Delsarte–Yudin bounds for 106 particles on the sphere S² with the flat-topped repulsion exp(−(r/0.6)³)

N = 106 classical particles lie on the unit sphere in ℝ³, and r is the chord between two. The energy E sums exp(−(r/0.6)³) over all 5565 pairs, and E₀ is its minimum. Particles may coincide.

Bounds are rounded outwards (lower ones down, upper ones up). Gaps and the slack on the trial come from the printed bounds, and shares of the slack are rounded so that they add up.

Write exp(−(r/0.6)³) as f(t), with t = x·y = 1 − r²/2. The zonal polynomials of S² are P₁ = t, P₂ = (3t² − 1)/2, P₃ = (5t³ − 3t)/2, P₄ = (35t⁴ − 30t² + 3)/8, P₅ = (63t⁵ − 70t³ + 15t)/8, … By the addition theorem, each structure factor S_k = 1 + (1/53) Σ_pairs P_k(t) is a sum of squares. For h = Σ c_k P_k,
E = 5618 c₀ − 53 h(1) + Σ_pairs (f − h) + 53 Σ_(k≥1) c_k S_k,
so E₀ ≥ 5618 c₀ − 53 h(1) if h ≤ f and c₁, c₂, … ≥ 0. Numerically f = 0.0812 + 0.215 P₁ + 0.276 P₂ + 0.257 P₃ + 0.181 P₄ + 0.0896 P₅ + 0.0165 P₆ − 0.0236 P₇ − 0.0342 P₈ − 0.0278 P₉ + … The negative P₇ term rules out h = f.

Linear programs find h, and interval arithmetic proves h ≤ f. The dual optimum (uncertified) gives a particle w partners at each contact point t, and its first negative S_k shows the least degree worth trying next. Up to degree 1 nothing beats h = 0 noticeably.
degree | t (w) with w ≥ 0.01 | f(t) | lower bound | next S_k ≤ −0.002 (k ≤ 30) | seconds
2 | −1 (26.2), 0.321 (78.8) | <10⁻¹², 0.001 | 2 | S₃ = −57 | 0.04
3 | −0.582 (52.5), 0.562 (52.5) | 5×10⁻¹², 0.022 | 62 | S₄ = −39 | 0.02
4 | −1 (11.7), −0.297 (53.8), 0.673 (39.6) | <10⁻¹², 4×10⁻⁹, 0.086 | 181 | S₅ = −42 | 0.06
5 | −0.786 (28), −0.048 (45), 0.701 (29.7), 1 (2.4) | <10⁻¹², 8×10⁻⁷, 0.118, 1 | 310.0 | S₆ = −24 | 0.04
7 | −1 (5.3), −0.657 (28.7), −0.004 (37.7), 0.653 (29), 1 (4.3) | <10⁻¹², <10⁻¹², 2×10⁻⁶, 0.069, 1 | 335.13 | S₉ = −0.63 | 0.05
9 | −1 (5.3), −0.655 (28.9), 0 (37.7), 0.655 (28.9), 1 (4.3) | <10⁻¹², <10⁻¹², 2×10⁻⁶, 0.07, 1 | 335.14 | S₁₀ = −4.3 | 0.05
12 | −0.999 (5.2), −0.663 (27.9), −0.105 (16.6), 0.069 (22.7), 0.659 (28.3), 1 (4.3) | <10⁻¹², <10⁻¹², 2×10⁻⁷, 8×10⁻⁶, 0.074, 1 | 336.31 | S₁₉ = −0.22 | 0.04
30 | −0.999 (5.2), …, −0.092 (17.7), 0.075 (21.2), 0.66 (28.3), 1 (4.2) | <10⁻¹², …, 3×10⁻⁷, 9×10⁻⁶, 0.075, 1 | 336.32 | – | 0.08

The best of 300 descents puts the particles on 20 sites, to within r = 0.02: 7 sites holding 6, 12 sites holding 5 and 1 site holding 4. Between sites t runs from −1 to 0.737. Its S_k start 0.0050, 0.0048, 0.0044, 0.0091, 0.038, 1.1, 4.6, 28, 1.9. Its verified energy gives 336.32 ≤ E₀ ≤ 343.00. Random positions average 452.1, so the correlation energy (the amount that the upper bound saves) is 109.1. Relative to the correlation energy, the gap is 313% at degree 2, 258% at 3, 148% at 4, 30% at 5, 7.2% at 7, 7.2% at 9, 6.1% at 12 and 6.1% at 30.

A short certificate is exactly
h = 0.06928 + 0.1861 P₁ + 0.2394 P₂ + 0.2243 P₃ + 0.1597 P₄ + 0.0827 P₅ + 0.0261 P₆ + 0.0028 P₉ + 0.0055 P₁₀ + 0.0041 P₁₁,
with h ≤ f proved on 37 subintervals. It has h(1) = 0.99998 against f(1) = 1, so E₀ ≥ 336.21. Its slack on the trial is 6.79. From unrounded values, the S_k supply 39.5% of that, including S₅ (2.5%), S₆ (22.9%), S₉ (4.2%) and S₁₀ (5.4%). The table shares out the rest, assigning the trial's pairs to the nearest local minimum of f − h.
t | P₁, P₂, P₃, P₄, P₅, P₆, P₉, P₁₀, P₁₁ | f | h | pairs | share of slack
−0.998 | −0.998, 0.994, −0.988, 0.98, −0.97, 0.958, −0.912, 0.893, −0.872 | <10⁻¹² | −0.00002 | 280 | 0.9%
−0.662 | −0.662, 0.157, 0.268, −0.428, 0.296, −0.002, −0.169, −0.069, 0.241 | <10⁻¹² | −0.00002 | 1471 | 9.9%
−0.09 | −0.09, −0.488, 0.133, 0.345, −0.162, −0.261, −0.196, −0.144, 0.203 | 3×10⁻⁷ | −0.00005 | 1092 | 2.9%
0.076 | 0.076, −0.491, −0.113, 0.353, 0.139, −0.275, 0.172, −0.172, −0.181 | 0.00001 | 4×10⁻⁶ | 953 | 1.5%
0.659 | 0.659, 0.151, −0.273, −0.428, −0.29, 0.007, 0.159, −0.081, −0.246 | 0.07372 | 0.07372 | 1538 | 45.2%
1 | 1, 1, 1, 1, 1, 1, 1, 1, 1 | 1.00000 | 0.99998 | 231 | 0.1%

The same h gives E₀ ≥ 0.03464N² − 0.49999N for every N.
N | lower | trial's sites × occupancy | upper
104 | 322.66 | 7×6 + 10×5 + 3×4 | 330.14
105 | 329.40 | 7×6 + 11×5 + 2×4 | 336.40
106 | 336.21 | 7×6 + 12×5 + 1×4 | 343.00
107 | 343.09 | 8×6 + 11×5 + 1×4 | 350.89
108 | 350.04 | 7×6 + 10×5 + 4×4 | 359.08

Must particles come close? If all pairs have r ≥ r₀, h ≤ f is only needed there, and degree 30 gives E ≥ 336.60 for r₀ = 0.02, E ≥ 337.98 for r₀ = 0.05 and E ≥ 345.24 for r₀ = 0.1. The last exceeds the upper bound, so every ground state has a pair with r < 0.1.